The spin of six strongly repelling electrons on a seven-site cluster with 15 bonds

The seven sites have one orbital each, and the 15 bonds are 1–2–…–7, 1–3, 1–4, 1–5, 1–6, 1–7, 2–7, 3–6, 4–7 and 5–7. The Hamiltonian is H = −t Σ hᵢⱼ + U Σ nᵢ↑nᵢ↓, where hᵢⱼ = Σσ (c†ᵢσ cⱼσ + h.c.) hops along a bond. Here t = −1, so energies are in units of |t|.

This finite Hubbard model holds six electrons, and E(S) is its lowest energy with total spin S. Which spin does the ground state have at large U, and from which U on can that be proved?

Each U that suffices for the proof is rounded up, as are bounds marked ≤, and any U up to which a trial state wins is rounded down. Ratios and percentages come from the printed numbers.

The one-electron levels are −2.523464, −1.493572, −1.141282, 0 (twice), 0.735967 and 4.422352. The fully polarized state fills the lowest six, for an energy of −4.4224 at any U. There is one hole, and the product of the matrix elements −t is positive around every loop, so Nagaoka's theorem puts that state among the lowest at U = ∞. Let T be the hopping, P project on states with no doubly occupied site, and Q = 1 − P. At U = ∞ only PTP is left.

S | multiplets in P | in Q | lowest of T | lowest of PTP
0 | 35 | 455 | −10.3166 | −3.4960
1 | 63 | 525 | −9.1754 | −3.8878
2 | 35 | 105 | −7.6818 | −4.1891
3 | 7 | 0 | −4.4224 | −4.4224

The septet wins at U = ∞, and since that state feels no repulsion, its energy E* ≈ −4.4224 is an upper bound at every U. For another spin, let γ be the height of PTP above E*, and κ the depth of T below E*, so that Q(H − E*)Q ≥ U − κ. With B = QTP, the Schur complement shows that this spin lies above E* once U > κ + ‖B(PTP − E*)⁻¹B†‖, and more crudely once U > κ + ‖B‖²/γ. For S = 2 the crude value is about 3.2594 + 19.37/0.2333. Keeping all of QHQ gives the exact U at which the spin passes E*. Each value is rounded up and verified (0.3 s in all), and covers every larger U.

S | κ | γ | ‖B‖² | U that suffices: crude | with the resolvent | with all of QHQ
0 | 5.8942 | 0.9264 | 30.00 | 38.3 | 20.4 | 13.3
1 | 4.7530 | 0.5346 | 26.73 | 54.8 | 24.2 | 18.2
2 | 3.2594 | 0.2333 | 19.37 | 86.3 | 26.9 | 22.3

So the ground state is a septet for every U ≥ 22.3. The crude test asks for 3.9 times that, and the resolvent for 1.21 times. Trial states show where full polarization fails. Moving the top electron to the lowest orbital with its spin reversed gains 3.2594, and costs U times the double occupancy Σ⟨nᵢ↑⟩⟨nᵢ↓⟩ = 0.757×0.010 + 0.583×0.154 + 0.608×0.226 + 2×0.846×0.207 + 0.576×0.024 + 0.783×0.171 ≈ 0.733. A Gutzwiller factor g on the doubly occupied amplitudes trades one for the other.

g | ⟨T⟩ − E* ≤ | double occupancy ≤ | beats E* for U <
1 | −3.2594 | 0.73341 | 4.44
0.7 | −3.0782 | 0.57410 | 5.36
0.5 | −2.5593 | 0.40750 | 6.28
0.3 | −1.4031 | 0.19846 | 7.06
0.2 | −0.5344 | 0.09914 | 5.39
0.1 | 0.4665 | 0.02678 | never

The best state with one reversed spin beats E* up to U = 22.2. The threshold for full polarization therefore lies between 22.2 and 22.3. The table's best Gutzwiller state gets to 32% of the latter. Uncertified values of E(S) − E*, for the spins that depend on U, are:

U | S = 0 | S = 1 | S = 2
1 | −4.508 | −3.711 | −2.570
2 | −3.358 | −2.881 | −1.983
5 | −1.364 | −1.371 | −0.906
10 | −0.287 | −0.449 | −0.301
20 | 0.309 | 0.049 | −0.026
50 | 0.677 | 0.342 | 0.129
100 | 0.802 | 0.439 | 0.181

Other electron numbers N < 7 go the same way.

N | E* | other S | κ | γ | ‖B‖² | U with the resolvent | with all of QHQ
2 | −4.0757 (S = 0) | 1 | −0.0587 | 0.0587 | 0.00 | 0 | 0
3 | −5.3518 (S = 1/2) | 3/2 | −0.1935 | 0.1935 | 0.00 | 0 | 0
4 | −5.9301 (S = 1) | 0 | 2.1040 | 0.2400 | 24.98 | 33.1 | 27.8
4 | the same | 2 | −0.7718 | 0.7718 | 0.00 | 0 | 0
5 | −5.3612 (S = 3/2) | 1/2 | 3.8142 | 0.0671 | 26.97 | 124 | 119
5 | the same | 5/2 | −0.2029 | 0.2029 | 0.00 | 0 | 0